What an optimal P, Q and G certificate looks like

Example 1: cyclic ozone, in 6-31G*

Cyclic ozone (O₃, SMILES O1OO1, with its heavy atoms numbered from the left). Its nuclei are fixed at these points, in Å:
O1 0 0 −0.79
O2 −0.685 0 0.395
O3 0.685 0 0.395
We keep 18 electrons in 39 localized RHF/6-31G* orbitals, and freeze 6 core electrons. Filled in Hartree–Fock: 1 = s(O1), 2 = py(O1), 3 = σ(O1–O2), 4 = σ(O1–O3), 5 = s(O2), 6 = py(O2), 7 = σ(O2–O3), 8 = s(O3), 9 = py(O3). Empty: 10 = σ*(O1–O2), 11 = σ*(O1–O3), 12 = σ*(O2–O3). Outer (empty, and beyond the valence shells): 13–21 = s, px, py, pz, dxy, dyz, dz², dxz, dx²−y² on O1; 22–30 = s, px, py, pz, dxy, dyz, dz², dxz, dx²−y² on O2; 31–39 = s, px, py, pz, dxy, dyz, dz², dxz, dx²−y² on O3.

H is the Hamiltonian in these orbitals, defined by its integrals rounded to doubles, and E₀ is its lowest singlet energy, in this finite basis and not the continuum. Energies are in millihartree, measured from the Hartree–Fock energy, rounded to −224.24103 hartree. Hartree–Fock means the solution that our iterations reach, which need not be the lowest. Bounds are proved, rounding errors included, and other numbers are only computed. The bounds are rounded outwards, and the windows between them come from the printed numbers. A solve can stop short of its optimum, usually by under 0.1 millihartree, so two solves of the same program can differ slightly.

A lower bound L comes from a semidefinite program that writes H − L as a sum of squares, plus terms that vanish at this electron number and spin. The P, Q and G conditions supply the squares O†O in which O is a sum of terms a_p a_q (P), of terms a†_p a†_q (Q), or of terms a†_p a_q and a constant (G).

An upper bound comes from a trial state, for which we try two or more choices of orbitals and starting point, suggested by a rough solve of a larger program that also has squares of cubic operators, and keep the most promising. Apart from the bound, we compute the state's second-order perturbation correction, from a random sample of its terms if there are too many to sum.

A selected-CI trial state of about 2 million determinants in localized orbitals gives E₀ ≤ −555.7, and second-order perturbation theory would lower its energy by 11.9. P, Q and G give E₀ ≥ −757.4, so the window between the bounds is 201.7 wide.

Each condition splits into blocks by the spin of O. Singlet P has the terms b(p,q) = (a_p↑ a_q↓ + a_q↑ a_p↓)/√2 and b(p,p) = a_p↑ a_p↓, and singlet Q has their adjoints. Singlet G has e(p,q) = (a†_p↑ a_q↑ + a†_p↓ a_q↓)/√2. For a triplet block we show one spin component, which carries the weight of all three. Every term of G has its Hartree–Fock mean subtracted. A block's weight is the sum of its squared coefficients, its rank counts its orthogonal squares that weigh over 1 millihartree, and its slack is the mean of its squares in the trial state. The slacks add up to the window, apart from rounding. A spin multiplet of squares counts once in the rank, and in full in the weight.
block | rank | weight | slack
singlet P | 459 | 45000 | 28.70
triplet P | 354 | 96000 | 23.42
singlet Q | 33 | 2900 | 11.95
triplet Q | 4 | 1000 | 6.03
singlet G | 273 | 78000 | 97.55
triplet G | 170 | 38000 | 33.96

Let Z be a block's Gram matrix, so that its squares sum to Σ Z_AB A†B over its terms A and B. A term's weight is Z_AA. Completing the square on A splits off Z_AA O†O, with O = Σ_B (Z_AB/Z_AA) B. The bound is tight only if O nearly annihilates the ground state. If Hartree–Fock dominates that state, O is built mostly of terms that annihilate Hartree–Fock, and uses the other terms X to cancel what correlation leaves. If X is nearly orthogonal to the rest of those, its best coefficient is about −Σ_B c_B ⟨X†B⟩/⟨X†X⟩, where the c_B are the coefficients of the terms that annihilate Hartree–Fock. Below, means are in the trial state, in thousandths.

Singlet P. Here are some of its heaviest terms.
term | orbitals | weight
b(39,39) | outer dx²−y²(O3) | 360
b(20,20) | outer dxz(O1) | 350
b(19,19) | outer dz²(O1) | 340
b(37,37) | outer dz²(O3) | 330
b(38,38) | outer dxz(O3) | 320
b(18,18) | outer dyz(O1) | 320
b(21,21) | outer dx²−y²(O1) | 320
b(35,35) | outer dxy(O3) | 320

Complete the square on b(39,39). The largest term of O that doesn't annihilate Hartree–Fock is X = b(8,8), for s(O3), with ⟨X†X⟩ = 978. The largest that do are these.
term B | orbitals | coefficient | ⟨B†B⟩ | ⟨X†B⟩
b(39,39) | outer dx²−y²(O3) | 1.00 | 0.51 | −11
b(35,35) | outer dxy(O3) | 0.77 | 0.55 | −11
b(36,36) | outer dyz(O3) | 0.29 | 0.56 | −10
b(38,38) | outer dxz(O3) | 0.28 | 0.28 | −11
b(39,12) | outer dx²−y²(O3) and σ*(O2–O3) | 0.18 | 0.65 | −13
These suggest −(−1.00·11 − 0.77·11 − 0.29·10 − 0.28·11 − 0.18·13)/978 = 0.028 for the coefficient of X, and the certificate has 0.097.
With only the terms that annihilate Hartree–Fock, ⟨O†O⟩ would be 5.5. With all its terms it is 4.5.

Complete the square on b(21,21). The largest term of O that doesn't annihilate Hartree–Fock is X = b(1,1), for s(O1), with ⟨X†X⟩ = 978. The largest that do are these.
term B | orbitals | coefficient | ⟨B†B⟩ | ⟨X†B⟩
b(21,21) | outer dx²−y²(O1) | 1.00 | 0.56 | −9
b(17,17) | outer dxy(O1) | 0.81 | 0.57 | −9
b(18,18) | outer dyz(O1) | 0.35 | 0.55 | −11
b(20,20) | outer dxz(O1) | 0.34 | 0.24 | −11
b(19,19) | outer dz²(O1) | 0.16 | 0.32 | −12
These suggest −(−1.00·9 − 0.81·9 − 0.35·11 − 0.34·11 − 0.16·12)/978 = 0.026 for the coefficient of X, and the certificate has 0.098.
With only the terms that annihilate Hartree–Fock, ⟨O†O⟩ would be 6.1. With all its terms it is 5.6.

Triplet P. Here are some of its heaviest terms.
term | orbitals | weight
a17↑ a2↑ | outer dxy(O1) and py(O1) | 1300
a27↑ a6↑ | outer dyz(O2) and py(O2) | 1300
a35↑ a9↑ | outer dxy(O3) and py(O3) | 1300
a18↑ a2↑ | outer dyz(O1) and py(O1) | 1300
a21↑ a2↑ | outer dx²−y²(O1) and py(O1) | 1200
a30↑ a6↑ | outer dx²−y²(O2) and py(O2) | 1200
a13↑ a2↑ | outer s(O1) and py(O1) | 1100
a24↑ a6↑ | outer py(O2) and py(O2) | 1000

Complete the square on a17↑ a2↑. Its largest terms are these.
term B | orbitals | coefficient | ⟨B†B⟩
a17↑ a2↑ | outer dxy(O1) and py(O1) | 1.00 | 0.81
a21↑ a4↑ | outer dx²−y²(O1) and σ(O1–O3) | −0.33 | 1.5
a21↑ a3↑ | outer dx²−y²(O1) and σ(O1–O2) | 0.33 | 1.5
a19↑ a3↑ | outer dz²(O1) and σ(O1–O2) | 0.16 | 1.2
a19↑ a4↑ | outer dz²(O1) and σ(O1–O3) | −0.16 | 1.2
a20↑ a1↑ | outer dxz(O1) and s(O1) | 0.13 | 1.1
a21↑ a10↑ | outer dx²−y²(O1) and σ*(O1–O2) | 0.09 | 0.099
With only the terms that annihilate Hartree–Fock, ⟨O†O⟩ would be 0.45. With all its terms it is 0.45.

Complete the square on a21↑ a2↑. Its largest terms are these.
term B | orbitals | coefficient | ⟨B†B⟩
a21↑ a2↑ | outer dx²−y²(O1) and py(O1) | 1.00 | 0.91
a17↑ a3↑ | outer dxy(O1) and σ(O1–O2) | −0.38 | 1.9
a17↑ a4↑ | outer dxy(O1) and σ(O1–O3) | 0.38 | 1.9
a19↑ a2↑ | outer dz²(O1) and py(O1) | 0.31 | 1.4
a13↑ a2↑ | outer s(O1) and py(O1) | 0.14 | 2.9
a17↑ a11↑ | outer dxy(O1) and σ*(O1–O3) | 0.13 | 0.16
With only the terms that annihilate Hartree–Fock, ⟨O†O⟩ would be 0.39. With all its terms it is 0.37.

Singlet Q. Here are some of its heaviest terms.
term | orbitals | weight
b(1,1)† | s(O1) | 250
b(3,3)† | σ(O1–O2) | 150
b(7,7)† | σ(O2–O3) | 150
b(9,8)† | py(O3) and s(O3) | 150
b(2,2)† | py(O1) | 120
b(7,4)† | σ(O2–O3) and σ(O1–O3) | 44
b(8,7)† | s(O3) and σ(O2–O3) | 41
b(3,1)† | σ(O1–O2) and s(O1) | 41

Complete the square on b(1,1)†. The largest term of O that doesn't annihilate Hartree–Fock is X = b(10,10)†, for σ*(O1–O2), with ⟨X†X⟩ = 949. The largest that do are these.
term B | orbitals | coefficient | ⟨B†B⟩ | ⟨X†B⟩
b(1,1)† | s(O1) | 1.00 | 5.1 | −30
b(2,2)† | py(O1) | 0.38 | 5.4 | −22
b(3,3)† | σ(O1–O2) | 0.16 | 16.2 | −112
b(4,4)† | σ(O1–O3) | 0.16 | 16.2 | −8
b(10,3)† | σ*(O1–O2) and σ(O1–O2) | 0.16 | 24.1 | 0
b(11,4)† | σ*(O1–O3) and σ(O1–O3) | 0.16 | 24.1 | 0
b(4,3)† | σ(O1–O3) and σ(O1–O2) | −0.09 | 4.8 | 13
These suggest −(−1.00·30 − 0.38·22 − 0.16·112 − 0.16·8 − 0.09·13)/949 = 0.062 for the coefficient of X, and the certificate has 0.095.
With only the terms that annihilate Hartree–Fock, ⟨O†O⟩ would be 14.4. With all its terms it is 6.6.

Triplet Q. Here are some of its heaviest terms.
term | orbitals | weight
a†12↑ a†7↑ | σ*(O2–O3) and σ(O2–O3) | 300

Complete the square on a†12↑ a†7↑. The largest term of O that doesn't annihilate Hartree–Fock is X = a†32↑ a†12↑, for outer px(O3) and σ*(O2–O3), with ⟨X†X⟩ = 962. The largest that do are these.
term B | orbitals | coefficient | ⟨B†B⟩ | ⟨X†B⟩
a†12↑ a†7↑ | σ*(O2–O3) and σ(O2–O3) | 1.00 | 8.3 | 8
a†11↑ a†4↑ | σ*(O1–O3) and σ(O1–O3) | 0.22 | 8.3 | 0
a†10↑ a†3↑ | σ*(O1–O2) and σ(O1–O2) | −0.22 | 8.3 | 0
a†30↑ a†5↑ | outer dx²−y²(O2) and s(O2) | 0.13 | 13.2 | 0
a†39↑ a†8↑ | outer dx²−y²(O3) and s(O3) | −0.13 | 13.2 | 0
a†12↑ a†3↑ | σ*(O2–O3) and σ(O1–O2) | 0.10 | 30.3 | −1
a†12↑ a†4↑ | σ*(O2–O3) and σ(O1–O3) | 0.10 | 30.3 | 1
a†23↑ a†7↑ | outer px(O2) and σ(O2–O3) | −0.10 | 32.0 | 0
These suggest −(1.00·8 − 0.10·1 + 0.10·1)/962 = −0.008 for the coefficient of X, and the certificate has −0.008.
With only the terms that annihilate Hartree–Fock, ⟨O†O⟩ would be 7.4. With all its terms it is 7.2.

Singlet G. Here are some of its heaviest terms.
term | orbitals | weight
e(2,17) | outer dxy(O1) → py(O1) | 780
e(9,36) | outer dyz(O3) → py(O3) | 780
e(6,26) | outer dxy(O2) → py(O2) | 770
e(2,18) | outer dyz(O1) → py(O1) | 770
e(6,24) | outer py(O2) → py(O2) | 750
e(9,39) | outer dx²−y²(O3) → py(O3) | 730
e(1,13) | outer s(O1) → s(O1) | 710
e(4,11) | σ*(O1–O3) → σ(O1–O3) | 630

Complete the square on e(2,17). The largest term of O that doesn't annihilate Hartree–Fock is X = e(11,1), for s(O1) → σ*(O1–O3), with ⟨X†X⟩ = 957. The largest that do are these.
term B | orbitals | coefficient | ⟨B†B⟩ | ⟨X†B⟩
e(2,17) | outer dxy(O1) → py(O1) | 1.00 | 2.4 | −20
e(3,21) | outer dx²−y²(O1) → σ(O1–O2) | −0.46 | 0.84 | 11
e(4,21) | outer dx²−y²(O1) → σ(O1–O3) | 0.46 | 0.84 | −12
e(3,20) | outer dxz(O1) → σ(O1–O2) | 0.25 | 1.0 | 1
e(4,20) | outer dxz(O1) → σ(O1–O3) | 0.25 | 1.0 | −18
e(1,20) | outer dxz(O1) → s(O1) | −0.23 | 0.51 | 9
e(10,21) | outer dx²−y²(O1) → σ*(O1–O2) | −0.21 | 2.1 | 0
These suggest −(−1.00·20 − 0.46·11 − 0.46·12 + 0.25·1 − 0.25·18 − 0.23·9)/957 = 0.039 for the coefficient of X, and the certificate has 0.067.
With only the terms that annihilate Hartree–Fock, ⟨O†O⟩ would be 13.6. With all its terms it is 2.9.

Complete the square on e(4,11). The largest term of O that doesn't annihilate Hartree–Fock is X = e(11,4), for σ(O1–O3) → σ*(O1–O3), with ⟨X†X⟩ = 965. The largest that do are these.
term B | orbitals | coefficient | ⟨B†B⟩ | ⟨X†B⟩
e(4,11) | σ*(O1–O3) → σ(O1–O3) | 1.00 | 32.7 | −112
e(1,1) | s(O1) | 0.48 | 18.7 | −1
e(8,8) | s(O3) | −0.48 | 18.7 | 1
e(2,2) | py(O1) | 0.42 | 19.1 | 0
e(9,9) | py(O3) | −0.42 | 19.1 | 0
These suggest −(−1.00·112 − 0.48·1 − 0.48·1)/965 = 0.117 for the coefficient of X, and the certificate has 0.245.
With only the terms that annihilate Hartree–Fock, ⟨O†O⟩ would be 105. With all its terms it is 9.5.

Triplet G. Here are some of its heaviest terms.
term | orbitals | weight
a†2↓ a17↑ | outer dxy(O1) → py(O1) | 550
a†6↓ a27↑ | outer dyz(O2) → py(O2) | 540
a†6↓ a26↑ | outer dxy(O2) → py(O2) | 540
a†2↓ a18↑ | outer dyz(O1) → py(O1) | 540
a†2↓ a21↑ | outer dx²−y²(O1) → py(O1) | 460
a†6↓ a30↑ | outer dx²−y²(O2) → py(O2) | 460
a†1↓ a20↑ | outer dxz(O1) → s(O1) | 390
a†2↓ a13↑ | outer s(O1) → py(O1) | 380

Complete the square on a†2↓ a17↑. The largest term of O that doesn't annihilate Hartree–Fock is X = a†11↓ a1↑, for s(O1) → σ*(O1–O3), with ⟨X†X⟩ = 954. The largest that do are these.
term B | orbitals | coefficient | ⟨B†B⟩ | ⟨X†B⟩
a†2↓ a17↑ | outer dxy(O1) → py(O1) | 1.00 | 0.66 | 7
a†4↓ a21↑ | outer dx²−y²(O1) → σ(O1–O3) | 0.48 | 0.24 | 3
a†3↓ a21↑ | outer dx²−y²(O1) → σ(O1–O2) | −0.48 | 0.24 | −3
a†3↓ a20↑ | outer dxz(O1) → σ(O1–O2) | 0.28 | 0.22 | −1
a†4↓ a20↑ | outer dxz(O1) → σ(O1–O3) | 0.28 | 0.22 | 3
a†1↓ a20↑ | outer dxz(O1) → s(O1) | −0.26 | 0.59 | −9
a†1↓ a14↑ | outer px(O1) → s(O1) | −0.22 | 0.42 | −4
These suggest −(1.00·7 + 0.48·3 + 0.48·3 − 0.28·1 + 0.28·3 + 0.26·9 + 0.22·4)/954 = −0.014 for the coefficient of X, and the certificate has −0.041.
With only the terms that annihilate Hartree–Fock, ⟨O†O⟩ would be 1.7. With all its terms it is 1.5.

Complete the square on a†6↓ a26↑. The largest term of O that doesn't annihilate Hartree–Fock is X = a†12↓ a5↑, for s(O2) → σ*(O2–O3), with ⟨X†X⟩ = 954. The largest that do are these.
term B | orbitals | coefficient | ⟨B†B⟩ | ⟨X†B⟩
a†6↓ a26↑ | outer dxy(O2) → py(O2) | 1.00 | 0.61 | 7
a†7↓ a30↑ | outer dx²−y²(O2) → σ(O2–O3) | 0.55 | 0.25 | 4
a†3↓ a29↑ | outer dxz(O2) → σ(O1–O2) | −0.44 | 0.24 | −4
a†5↓ a30↑ | outer dx²−y²(O2) → s(O2) | −0.27 | 0.41 | −10
a†5↓ a23↑ | outer px(O2) → s(O2) | −0.21 | 0.66 | −5
a†12↓ a30↑ | outer dx²−y²(O2) → σ*(O2–O3) | 0.20 | 1.5 | 2
a†7↓ a29↑ | outer dxz(O2) → σ(O2–O3) | 0.18 | 0.24 | 2
These suggest −(1.00·7 + 0.55·4 + 0.44·4 + 0.27·10 + 0.21·5 + 0.20·2 + 0.18·2)/954 = −0.016 for the coefficient of X, and the certificate has −0.046.
With only the terms that annihilate Hartree–Fock, ⟨O†O⟩ would be 1.4. With all its terms it is 1.3.

Example 2: carbonyl selenide, in 3-21G

The definitions and methods carry over from above, with every symbol now referring to this example.

Carbonyl selenide (COSe, SMILES O=C=[Se]). Its nuclei are fixed at these points, in Å:
O 0 0 2.143
C 0 0 0.989
Se 0 0 −0.679
We keep 16 electrons in 24 localized RHF/3-21G orbitals, and freeze 32 core electrons. Filled in Hartree–Fock: 1 = sp(O), 2 = σ(O–C), 3 = πx(O–C), 4 = πy(O–C), 5 = σ(C–Se), 6 = πx(C–Se), 7 = πy(C–Se), 8 = s(Se). Empty: 9 = σ*(O–C), 10 = πx*(O–C–Se), 11 = πy*(O–C–Se), 12 = σ*(C–Se). Outer (empty, and beyond the valence shells): 13–16 = s, px, py, pz on O; 17–20 = s, px, py, pz on C; 21–24 = s, px, py, pz on Se.

Energies are in millihartree, measured from the Hartree–Fock energy, rounded to −2500.57914 hartree.

A selected-CI trial state of about 500,000 determinants in localized orbitals gives E₀ ≤ −283.1, and second-order perturbation theory would lower its energy by 2.2. P, Q and G give E₀ ≥ −361.5, so the window between the bounds is 78.4 wide.

block | rank | weight | slack
singlet P | 122 | 11000 | 7.20
triplet P | 85 | 26000 | 7.23
singlet Q | 27 | 2800 | 6.90
triplet Q | 9 | 1100 | 3.06
singlet G | 136 | 31000 | 39.63
triplet G | 74 | 12000 | 14.20

Singlet P. Here are some of its heaviest terms.
term | orbitals | weight
b(13,13) | outer s(O) | 390
b(16,13) | outer pz(O) and outer s(O) | 370
b(16,16) | outer pz(O) | 280
b(15,13) | outer py(O) and outer s(O) | 280
b(15,15) | outer py(O) | 250
b(13,9) | outer s(O) and σ*(O–C) | 240
b(15,14) | outer py(O) and outer px(O) | 180
b(19,17) | outer py(C) and outer s(C) | 180

Complete the square on b(13,13). The largest term of O that doesn't annihilate Hartree–Fock is X = b(1,1), for sp(O), with ⟨X†X⟩ = 987. The largest that do are these.
term B | orbitals | coefficient | ⟨B†B⟩ | ⟨X†B⟩
b(13,13) | outer s(O) | 1.00 | 0.29 | −15
b(15,15) | outer py(O) | 0.31 | 0.70 | −7
b(14,14) | outer px(O) | 0.31 | 0.70 | −7
b(16,16) | outer pz(O) | 0.30 | 0.72 | −23
b(13,9) | outer s(O) and σ*(O–C) | −0.27 | 0.23 | −5
These suggest −(−1.00·15 − 0.31·7 − 0.31·7 − 0.30·23 + 0.27·5)/987 = 0.025 for the coefficient of X, and the certificate has 0.041.
With only the terms that annihilate Hartree–Fock, ⟨O†O⟩ would be 2.6. With all its terms it is 0.73.

Complete the square on b(16,16). The largest term of O that doesn't annihilate Hartree–Fock is X = b(1,1), for sp(O), with ⟨X†X⟩ = 987. The largest that do are these.
term B | orbitals | coefficient | ⟨B†B⟩ | ⟨X†B⟩
b(16,16) | outer pz(O) | 1.00 | 0.72 | −23
b(13,13) | outer s(O) | 0.42 | 0.29 | −15
b(9,9) | σ*(O–C) | 0.25 | 3.0 | −11
b(14,14) | outer px(O) | 0.21 | 0.70 | −7
b(15,15) | outer py(O) | 0.21 | 0.70 | −7
b(16,9) | outer pz(O) and σ*(O–C) | 0.20 | 0.35 | 1
b(17,9) | outer s(C) and σ*(O–C) | 0.09 | 0.23 | −4
These suggest −(−1.00·23 − 0.42·15 − 0.25·11 − 0.21·7 − 0.21·7 + 0.20·1 − 0.09·4)/987 = 0.036 for the coefficient of X, and the certificate has 0.056.
With only the terms that annihilate Hartree–Fock, ⟨O†O⟩ would be 3.3. With all its terms it is 0.92.

Triplet P. Here are some of its heaviest terms.
term | orbitals | weight
a13↑ a1↑ | outer s(O) and sp(O) | 1600
a13↑ a2↑ | outer s(O) and σ(O–C) | 1100
a14↑ a3↑ | outer px(O) and πx(O–C) | 1100
a16↑ a1↑ | outer pz(O) and sp(O) | 1000
a13↑ a3↑ | outer s(O) and πx(O–C) | 940
a14↑ a1↑ | outer px(O) and sp(O) | 660
a17↑ a5↑ | outer s(C) and σ(C–Se) | 590
a16↑ a2↑ | outer pz(O) and σ(O–C) | 560

Complete the square on a13↑ a1↑. Its largest terms are these.
term B | orbitals | coefficient | ⟨B†B⟩
a13↑ a1↑ | outer s(O) and sp(O) | 1.00 | 0.35
a16↑ a1↑ | outer pz(O) and sp(O) | 0.57 | 0.69
a15↑ a4↑ | outer py(O) and πy(O–C) | 0.52 | 0.57
a14↑ a3↑ | outer px(O) and πx(O–C) | 0.52 | 0.57
a9↑ a2↑ | σ*(O–C) and σ(O–C) | −0.17 | 4.3
a13↑ a2↑ | outer s(O) and σ(O–C) | 0.14 | 1.8
a14↑ a10↑ | outer px(O) and πx*(O–C–Se) | 0.12 | 0.086
With only the terms that annihilate Hartree–Fock, ⟨O†O⟩ would be 0.19. With all its terms it is 0.17.

Complete the square on a14↑ a1↑. The largest term of O that doesn't annihilate Hartree–Fock is X = a3↑ a1↑, for πx(O–C) and sp(O), with ⟨X†X⟩ = 965. The largest that do are these.
term B | orbitals | coefficient | ⟨B†B⟩ | ⟨X†B⟩
a14↑ a1↑ | outer px(O) and sp(O) | 1.00 | 3.1 | −11
a13↑ a3↑ | outer s(O) and πx(O–C) | 0.95 | 1.7 | 0
a16↑ a3↑ | outer pz(O) and πx(O–C) | 0.36 | 2.5 | 0
a14↑ a2↑ | outer px(O) and σ(O–C) | 0.21 | 3.2 | 0
a13↑ a10↑ | outer s(O) and πx*(O–C–Se) | 0.19 | 0.18 | −9
a13↑ a6↑ | outer s(O) and πx(C–Se) | −0.19 | 1.9 | 0
These suggest −(−1.00·11 − 0.19·9)/965 = 0.013 for the coefficient of X, and the certificate has 0.013.
With only the terms that annihilate Hartree–Fock, ⟨O†O⟩ would be 0.97. With all its terms it is 0.78.

Singlet Q. Here are some of its heaviest terms.
term | orbitals | weight
b(1,1)† | sp(O) | 430
b(8,8)† | s(Se) | 300
b(2,2)† | σ(O–C) | 210
b(5,5)† | σ(C–Se) | 190
b(3,1)† | πx(O–C) and sp(O) | 120
b(3,3)† | πx(O–C) | 110
b(4,2)† | πy(O–C) and σ(O–C) | 110
b(8,6)† | s(Se) and πx(C–Se) | 83

Complete the square on b(1,1)†. The largest term of O that doesn't annihilate Hartree–Fock is X = b(10,10)†, for πx*(O–C–Se), with ⟨X†X⟩ = 930. The largest that do are these.
term B | orbitals | coefficient | ⟨B†B⟩ | ⟨X†B⟩
b(1,1)† | sp(O) | 1.00 | 2.7 | −17
b(4,4)† | πy(O–C) | 0.22 | 11.1 | −7
b(3,3)† | πx(O–C) | 0.22 | 11.1 | −88
b(2,1)† | σ(O–C) and sp(O) | 0.19 | 0.91 | 3
b(2,2)† | σ(O–C) | 0.18 | 2.7 | −7
b(11,4)† | πy*(O–C–Se) and πy(O–C) | 0.14 | 27.4 | 1
b(10,3)† | πx*(O–C–Se) and πx(O–C) | 0.14 | 27.4 | 38
These suggest −(−1.00·17 − 0.22·7 − 0.22·88 + 0.19·3 − 0.18·7 + 0.14·1 + 0.14·38)/930 = 0.036 for the coefficient of X, and the certificate has 0.059.
With only the terms that annihilate Hartree–Fock, ⟨O†O⟩ would be 6.6. With all its terms it is 2.5.

Triplet Q. Here are some of its heaviest terms.
term | orbitals | weight
a†9↑ a†2↑ | σ*(O–C) and σ(O–C) | 290
a†10↑ a†3↑ | πx*(O–C–Se) and πx(O–C) | 110
a†12↑ a†5↑ | σ*(C–Se) and σ(C–Se) | 100
a†7↑ a†6↑ | πy(C–Se) and πx(C–Se) | 99
a†11↑ a†5↑ | πy*(O–C–Se) and σ(C–Se) | 44
a†11↑ a†2↑ | πy*(O–C–Se) and σ(O–C) | 40
a†4↑ a†3↑ | πy(O–C) and πx(O–C) | 22
a†11↑ a†7↑ | πy*(O–C–Se) and πy(C–Se) | 17

Complete the square on a†9↑ a†2↑. The largest term of O that doesn't annihilate Hartree–Fock is X = a†12↑ a†9↑, for σ*(C–Se) and σ*(O–C), with ⟨X†X⟩ = 972. The largest that do are these.
term B | orbitals | coefficient | ⟨B†B⟩ | ⟨X†B⟩
a†9↑ a†2↑ | σ*(O–C) and σ(O–C) | 1.00 | 2.8 | 5
a†10↑ a†3↑ | πx*(O–C–Se) and πx(O–C) | 0.52 | 5.7 | 0
a†11↑ a†4↑ | πy*(O–C–Se) and πy(O–C) | 0.52 | 5.7 | 0
a†12↑ a†2↑ | σ*(C–Se) and σ(O–C) | −0.11 | 9.5 | −6
a†12↑ a†1↑ | σ*(C–Se) and sp(O) | 0.11 | 7.2 | 3
These suggest −(1.00·5 + 0.11·6 + 0.11·3)/972 = −0.006 for the coefficient of X, and the certificate has −0.009.
With only the terms that annihilate Hartree–Fock, ⟨O†O⟩ would be 3.6. With all its terms it is 3.4.

Singlet G. Here are some of its heaviest terms.
term | orbitals | weight
e(1,13) | outer s(O) → sp(O) | 1100
e(2,9) | σ*(O–C) → σ(O–C) | 940
e(2,13) | outer s(O) → σ(O–C) | 820
e(3,14) | outer px(O) → πx(O–C) | 740
e(1,16) | outer pz(O) → sp(O) | 650
e(3,13) | outer s(O) → πx(O–C) | 570
e(2,16) | outer pz(O) → σ(O–C) | 540
e(5,12) | σ*(C–Se) → σ(C–Se) | 450

Complete the square on e(1,13). The largest term of O that doesn't annihilate Hartree–Fock is X = e(15,4), for πy(O–C) → outer py(O), with ⟨X†X⟩ = 973. The largest that do are these.
term B | orbitals | coefficient | ⟨B†B⟩ | ⟨X†B⟩
e(1,13) | outer s(O) → sp(O) | 1.00 | 2.6 | −20
e(1,16) | outer pz(O) → sp(O) | 0.54 | 3.2 | −25
e(3,14) | outer px(O) → πx(O–C) | 0.42 | 4.5 | −28
e(4,15) | outer py(O) → πy(O–C) | 0.42 | 4.5 | −23
e(2,13) | outer s(O) → σ(O–C) | 0.20 | 0.26 | −6
e(1,1) | sp(O) | −0.17 | 10.5 | 0
e(2,9) | σ*(O–C) → σ(O–C) | −0.16 | 11.6 | 24
These suggest −(−1.00·20 − 0.54·25 − 0.42·28 − 0.42·23 − 0.20·6 − 0.16·24)/973 = 0.062 for the coefficient of X, and the certificate has 0.080.
With only the terms that annihilate Hartree–Fock, ⟨O†O⟩ would be 35.6. With all its terms it is 1.0.

Complete the square on e(2,16). The largest term of O that doesn't annihilate Hartree–Fock is X = e(15,4), for πy(O–C) → outer py(O), with ⟨X†X⟩ = 973. The largest that do are these.
term B | orbitals | coefficient | ⟨B†B⟩ | ⟨X†B⟩
e(2,16) | outer pz(O) → σ(O–C) | 1.00 | 0.92 | 13
e(2,13) | outer s(O) → σ(O–C) | −0.90 | 0.26 | −6
e(2,9) | σ*(O–C) → σ(O–C) | 0.58 | 11.6 | 24
e(4,15) | outer py(O) → πy(O–C) | −0.37 | 4.5 | −23
e(3,14) | outer px(O) → πx(O–C) | −0.37 | 4.5 | −28
e(9,16) | outer pz(O) → σ*(O–C) | 0.25 | 2.9 | 0
These suggest −(1.00·13 + 0.90·6 + 0.58·24 + 0.37·23 + 0.37·28)/973 = −0.053 for the coefficient of X, and the certificate has −0.081.
With only the terms that annihilate Hartree–Fock, ⟨O†O⟩ would be 31.3. With all its terms it is 1.5.

Triplet G. Here are some of its heaviest terms.
term | orbitals | weight
a†2↓ a9↑ | σ*(O–C) → σ(O–C) | 400
a†1↓ a13↑ | outer s(O) → sp(O) | 400
a†2↓ a13↑ | outer s(O) → σ(O–C) | 360
a†3↓ a14↑ | outer px(O) → πx(O–C) | 310
a†8↓ a8↑ | s(Se) | 260
a†3↓ a13↑ | outer s(O) → πx(O–C) | 240
a†1↓ a1↑ | sp(O) | 220
a†5↓ a17↑ | outer s(C) → σ(C–Se) | 200

Complete the square on a†2↓ a9↑. The largest term of O that doesn't annihilate Hartree–Fock is X = a†9↓ a2↑, for σ(O–C) → σ*(O–C), with ⟨X†X⟩ = 981. The largest that do are these.
term B | orbitals | coefficient | ⟨B†B⟩ | ⟨X†B⟩
a†2↓ a9↑ | σ*(O–C) → σ(O–C) | 1.00 | 2.9 | 43
a†2↓ a16↑ | outer pz(O) → σ(O–C) | 0.40 | 0.32 | 9
a†2↓ a13↑ | outer s(O) → σ(O–C) | −0.33 | 0.18 | −2
a†3↓ a14↑ | outer px(O) → πx(O–C) | −0.32 | 1.2 | −6
a†4↓ a15↑ | outer py(O) → πy(O–C) | −0.32 | 1.2 | −6
a†2↓ a17↑ | outer s(C) → σ(O–C) | 0.29 | 0.15 | 4
a†2↓ a20↑ | outer pz(C) → σ(O–C) | 0.25 | 0.15 | 4
a†1↓ a16↑ | outer pz(O) → sp(O) | −0.24 | 1.1 | −1
These suggest −(1.00·43 + 0.40·9 + 0.33·2 + 0.32·6 + 0.32·6 + 0.29·4 + 0.25·4 + 0.24·1)/981 = −0.055 for the coefficient of X, and the certificate has −0.084.
With only the terms that annihilate Hartree–Fock, ⟨O†O⟩ would be 10.7. With all its terms it is 2.0.

Complete the square on a†1↓ a13↑. The largest term of O that doesn't annihilate Hartree–Fock is X = a†16↓ a1↑, for sp(O) → outer pz(O), with ⟨X†X⟩ = 990. The largest that do are these.
term B | orbitals | coefficient | ⟨B†B⟩ | ⟨X†B⟩
a†1↓ a13↑ | outer s(O) → sp(O) | 1.00 | 0.66 | 16
a†4↓ a15↑ | outer py(O) → πy(O–C) | 0.55 | 1.2 | 4
a†3↓ a14↑ | outer px(O) → πx(O–C) | 0.55 | 1.2 | 4
a†1↓ a16↑ | outer pz(O) → sp(O) | 0.40 | 1.1 | 23
a†2↓ a16↑ | outer pz(O) → σ(O–C) | −0.18 | 0.32 | −6
These suggest −(1.00·16 + 0.55·4 + 0.55·4 + 0.40·23 + 0.18·6)/990 = −0.031 for the coefficient of X, and the certificate has −0.042.
With only the terms that annihilate Hartree–Fock, ⟨O†O⟩ would be 4.3. With all its terms it is 1.1.